Heisenberg network of six spins with a staggered mode

With Pauli matrices X, Y, Z, and no cut-off on the quanta, whose energy is the unit,
H = h + a†a + gV(a + a†), g = 0.3,
h = 0.5(X₁ + X₂ + X₃ + X₄ + X₅ + X₆) + 0.25(X₁X₂ + Y₁Y₂ + Z₁Z₂ + X₂X₃ + Y₂Y₃ + Z₂Z₃ + X₂X₄ + Y₂Y₄ + Z₂Z₄ + X₂X₅ + Y₂Y₅ + Z₂Z₅ + X₂X₆ + Y₂Y₆ + Z₂Z₆ + X₃X₄ + Y₃Y₄ + Z₃Z₄ + X₃X₅ + Y₃Y₅ + Z₃Z₅ + X₃X₆ + Y₃Y₆ + Z₃Z₆ + X₄X₅ + Y₄Y₅ + Z₄Z₅ + X₄X₆ + Y₄Y₆ + Z₄Z₆ + X₅X₆ + Y₅Y₆ + Z₅Z₆),
V = Z₁ − Z₂ + Z₃ + Z₄ + Z₅ + Z₆.
Enclose the lowest energy E.

Bounds, which may include a small safety margin, are rounded outwards (lower ones down, upper ones up). Gaps come from the printed numbers.

h has the lowest level −2.750. With |A|² = A†A, dropping |a + gV|² leaves h − 0.09V² ≥ −3.880, where
V² = 6 − 2(Z₁Z₂ − Z₁Z₃ − Z₁Z₄ − Z₁Z₅ − Z₁Z₆ + Z₂Z₃ + Z₂Z₄ + Z₂Z₅ + Z₂Z₆ − Z₃Z₄ − Z₃Z₅ − Z₃Z₆ − Z₄Z₅ − Z₄Z₆ − Z₅Z₆).
The bound ignores the commutators
C = [h, V] = −i(Y₁ − Y₂ + Y₃ + Y₄ + Y₅ + Y₆) + i(X₁Y₂ − Y₁X₂ − X₂Y₃ + Y₂X₃ − X₂Y₄ + Y₂X₄ − X₂Y₅ + Y₂X₅ − X₂Y₆ + Y₂X₆),
D = [V, C] = −2(X₁ + X₂ + X₃ + X₄ + X₅ + X₆) − 4(X₁X₂ + Y₁Y₂ + X₂X₃ + Y₂Y₃ + X₂X₄ + Y₂Y₄ + X₂X₅ + Y₂Y₅ + X₂X₆ + Y₂Y₆),
C†C = 16 + 2(X₁ + X₃ + X₄ + X₅ + X₆) + 10X₂ − 2(Y₁Y₂ + Z₁Z₂ − X₁X₃ − X₁X₄ − X₁X₅ − X₁X₆ + Y₂Y₃ + Z₂Z₃ + Y₂Y₄ + Z₂Z₄ + Y₂Y₅ + Z₂Z₅ + Y₂Y₆ + Z₂Z₆ − X₃X₄ − X₃X₅ − X₃X₆ − X₄X₅ − X₄X₆ − X₅X₆) + 4(Y₁Y₃ + Y₁Y₄ + Y₁Y₅ + Y₁Y₆ + Y₃Y₄ + Y₃Y₅ + Y₃Y₆ + Y₄Y₅ + Y₄Y₆ + Y₅Y₆) − 2(X₁Y₂Y₃ + Y₁Y₂X₃ + X₁Y₂Y₄ + Y₁Y₂X₄ + X₁Y₂Y₅ + Y₁Y₂X₅ + X₁Y₂Y₆ + Y₁Y₂X₆ + Y₂X₃Y₄ + Y₂Y₃X₄ + Y₂X₃Y₅ + Y₂Y₃X₅ + Y₂X₃Y₆ + Y₂Y₃X₆ + Y₂X₄Y₅ + Y₂Y₄X₅ + Y₂X₄Y₆ + Y₂Y₄X₆ + Y₂X₅Y₆ + Y₂Y₅X₆) + 4(Y₁X₂Y₃ + Y₁X₂Y₄ + Y₁X₂Y₅ + Y₁X₂Y₆ + X₂Y₃Y₄ + X₂Y₃Y₅ + X₂Y₃Y₆ + X₂Y₄Y₅ + X₂Y₄Y₆ + X₂Y₅Y₆).

Eigenstates have ⟨[H, Va]⟩ = ⟨(C − V)a − gV²⟩ = 0. Adding cg times this and its adjoint turns the square into |a + g(1 − c)V − gcC|², and leaves h − g²[(1 + c²)V² − c(1 − c)D + c²C†C]. Its lowest level, a lower bound on E for any c, is at least −3.843 at c = 0.03, −3.824 at 0.05, −3.800 at 0.1, −3.806 at 0.15 and −3.844 at 0.2 (near the best of eleven values tried, 20 ms in all). For c = 0.1 the operator is
h − 0.0909V² + 0.0081D − 0.0009C†C.

The adiabatic bound works with the coordinate q = (a + a†)/2 instead. The zero-point energy of an oscillator of frequency κ gives a†a ≥ (1 − κ²)q² − (1 − κ)/2, and what is left can be minimized at each q. The lowest level of h + 0.6qV is concave in q, so it lies above its chords, and its slope is at most 3.6 in size. At q = 0, ±0.4, …, ±2.4 it is at least −2.751, −3.111, −3.83, −4.903, −6.198, −7.538, −8.905. With κ = 0.1 the worst piece is −0.838 − 3.35q + 0.99q² − 0.45, at q ≈ 1.692, so E ≥ −4.122. A finer and wider grid gives −4.119 at κ = 0.1, and a coherent state at q = 1.7 gives E ≤ −3.639.

Ritz gives −3.078 with 1 quantum, −3.222 with 2, −3.434 with 4, −3.661 with 8 and −3.6719004 with 16. From below, E ≥ x if every 64×64 pivot Fₙ = h + n − x − (n + 1)g²VFₙ₊₁⁻¹V is positive, where a completed square shows Fₙ ≥ n/2 for large n. With that and Ritz at 26 quanta, E is in [−3.6719007, −3.6719006] (0.2 s). Relative to the shift from h's level (≈ 0.922) the gaps are 23% (square), 14% (commutator) and 48% (adiabatic).

uncertified means | h | V² | D | C†C
lowest level at c = 0 | −1.43 | 27.18 | 15.73 | 15.12
at c = 0.1 | −1.28 | 28.73 | 13.72 | 15.80
Ritz state, with ⟨a†a⟩ ≈ 2.6 | −0.95 | 31.03 | 10.33 | 23.25

As g varies, with the lower bounds on the left:
g | square | commutator (c) | adiabatic (κ) | E | coherent state
0.075 | −2.796 | −2.784 (0.25) | −2.796 (0.92) | [−2.773, −2.772] | −2.749
0.15 | −2.939 | −2.894 (0.25) | −2.937 (0.7) | [−2.848, −2.847] | −2.749
0.225 | −3.201 | −3.109 (0.25) | −3.212 (0.4) | [−3.007, −3.006] | −2.829
0.3 | −3.880 | −3.800 (0.1) | −4.119 (0.1) | [−3.672, −3.671] | −3.639
0.45 | −7.474 | −7.440 (0.05) | −7.879 (0.05) | [−7.394, −7.393] | −7.383
0.6 | −12.975 | −12.954 (0.03) | −13.423 (0) | [−12.926, −12.925] | −12.917